Lowest level of a polyomino of 19 squares with free, repulsive and attractive walls

· A B · · ·
· C D · · ·
E F G H I J
K L M N O P
· Q R S · ·

In the union of these 19 unit squares, a particle has the energy ∫|∇ψ|² + ∮αψ², so that ∂ψ/∂n + αψ = 0 on the boundary. Here α = −1 along the left of Q; α = 5 along the top of AB; and α = 0 (free, or Neumann) on every other wall. Bound the lowest eigenvalue λ, in the continuum, and decide its sign. How does λ respond to a change of one wall?

Bounds are rounded outwards (lower ones down, upper ones up). Gaps come from the printed numbers.

A constant ψ gives λ ≤ (5×2 − 1×1)/19 = 9/19. Along a straight run of squares, the energy per unit probability is at least the lowest level of an interval with the same length and end coefficients.

direction | runs | length | α at the ends | level ≥
along x | AB, CD | 2 | 0, 0 | 0
along x | EFGHIJ, KLMNOP | 6 | 0, 0 | 0
along x | QRS | 3 | −1, 0 | −1.010
along y | ACFLQ, BDGMR | 5 | 0, 5 | 0.091
along y | EK, IO, JP | 2 | 0, 0 | 0
along y | HNS | 3 | 0, 0 | 0

No square's two runs are cheaper than S's, so slicing gives λ ≥ −1.01.

From above, try a piecewise bilinear ψ with these corner values:

 ·  0  0  0  ·  ·  ·
 ·  1  1  1  ·  ·  ·
 4  3  2  2  2  2  2
 5  4  4  3  2  2  2
 5  8  6  4  3  2  2
 · 16  7  4  3  ·  ·

Summed over A to S, ∫|∇ψ|² = (6 + 6 + 16 + 6 + 12 + 16 + 16 + 4 + 0 + 0 + 46 + 64 + 28 + 12 + 4 + 0 + 352 + 40 + 6)/6 = 317/3 and ∫ψ² = (12 + 12 + 118 + 84 + 582 + 388 + 280 + 184 + 144 + 144 + 1108 + 1120 + 664 + 330 + 184 + 144 + 3244 + 1012 + 444)/36 = 5099/18. The integral of ψ² is 448/3 where α = −1 and 0 where α = 5. So λ ≤ −786/5099 ≤ −0.1541.

Hersch's method gives each shared edge its own number p, and adds p∫ψ² over that edge to the energy on one side and −p∫ψ² on the other, which changes nothing in total. Each square then separates into intervals with these Robin coefficients at their ends (α at walls), and λ is at least the lowest square's level. The table gives each interval's two coefficients and its ground state, with rounded constants and coordinates measured within the square, and adds up the exact levels, each rounded down.

square | x ends: ground state | y ends: ground state | level ≥
A | (0, 0.04): cos(0.199x) | (−0.97, 5): sinh(0.595(1−y) + 0.12) | 0.039 − 0.355 = −0.316
B | (−0.04, 0): cosh(0.201(1−x)) | (−0.94, 5): sinh(0.524(1−y) + 0.11) | −0.041 − 0.275 = −0.316
C | (0, 0.12): cos(0.340x) | (−0.72, 0.97): sinh(0.644(1−y) + 0.80) | 0.115 − 0.415 = −0.300
D | (−0.12, 0): cosh(0.353(1−x)) | (−0.59, 0.94): sinh(0.428(1−y) + 0.49) | −0.125 − 0.184 = −0.309
E | (0, 0.21): cos(0.443x) | (−0.44, 0): cosh(0.716(1−y)) | 0.196 − 0.513 = −0.317
F | (−0.21, 0.12): cosh(0.345(1−x) + 0.36) | (−0.54, 0.72): sinh(0.444(1−y) + 0.72) | −0.119 − 0.198 = −0.317
G | (−0.12, 0.24): cos(0.296x + 0.39) | (−0.62, 0.59): cosh(0.632(1−y) + 1.7) | 0.087 − 0.400 = −0.313
H | (−0.24, 0.34): sin(0.133(1−x) + 0.37) | (−0.3, 0): cosh(0.577(1−y)) | 0.017 − 0.333 = −0.316
I | (−0.34, 0.27): cosh(0.407(1−x) + 0.80) | (−0.13, 0): cosh(0.369(1−y)) | −0.166 − 0.136 = −0.302
J | (−0.27, 0): cosh(0.544(1−x)) | (−0.02, 0): cosh(0.142(1−y)) | −0.297 − 0.021 = −0.318
K | (0, −0.57): cosh(0.835x) | (0, 0.44): cos(0.618y) | −0.697 + 0.382 = −0.315
L | (0.57, 0.57): cos(1.02x − 0.51) | (−1.08, 0.54): cosh(1.16(1−y) + 0.50) | 1.039 − 1.347 = −0.308
M | (−0.57, 0.45): cosh(0.626(1−x) + 0.91) | (−0.33, 0.62): sin(0.279(1−y) + 0.42) | −0.392 + 0.077 = −0.315
N | (−0.45, 0.54): sinh(0.385(1−x) + 0.89) | (−0.35, 0.3): cosh(0.397(1−y) + 0.99) | −0.149 − 0.158 = −0.307
O | (−0.54, 0.3): cosh(0.660(1−x) + 0.49) | (0, 0.13): cos(0.353y) | −0.436 + 0.124 = −0.312
P | (−0.3, 0): cosh(0.577(1−x)) | (0, 0.02): cos(0.141y) | −0.333 + 0.019 = −0.314
Q | (−1, 0.71): cosh(1.05(1−x) + 0.82) | (0, 1.08): cos(0.885y) | −1.100 + 0.782 = −0.318
R | (−0.71, 0.52): cosh(0.772(1−x) + 0.82) | (0, 0.33): cos(0.545y) | −0.596 + 0.296 = −0.300
S | (−0.52, 0): cosh(0.790(1−x)) | (0, 0.35): cos(0.559y) | −0.624 + 0.312 = −0.312

Hence λ ≥ −0.318, set by J and Q. Subdividing tightens this. Each row below uses the optimal p on its grid for the lower bound, and Rayleigh–Ritz with piecewise biquadratic functions for the upper one. The best trial state's kinetic energy is 0.676. Graded parts grow as 1:3:5:… from both ends.

parts per side | numbers p | functions | lower | upper | gap/kinetic energy | time
1 | 27 | 99 | −0.313 | −0.244 | 10% | 10 ms
2 equal | 130 | 349 | −0.284 | −0.253 | 4.6% | 20 ms
4 graded | 564 | 1305 | −0.2667 | −0.2583 | 1.2% | 50 ms
8 graded | 2344 | 5041 | −0.2615 | −0.2592 | 0.34% | 0.2 s
16 graded | 9552 | 19809 | −0.25997 | −0.25940 | 0.084% | 1.0 s

The attraction pulls λ below zero, which the bilinear trial state is the first to prove.

With a single wall changed, the same two methods give these enclosures of λ, for seven of the twelve walls.

wall | α | lower | upper
top of AB | 5 → 0 | −0.2680 | −0.2670
left of Q | −1 → 0 | 0.04088 | 0.04090
left of EK | 0 → ∞ | −0.1716 | −0.1702
left of AC | 0 → ∞ | −0.2390 | −0.2363
right of JP | 0 → ∞ | −0.2548 | −0.2537
top of HIJ | 0 → ∞ | −0.2385 | −0.2369
right of BD | 0 → ∞ | −0.2469 | −0.2451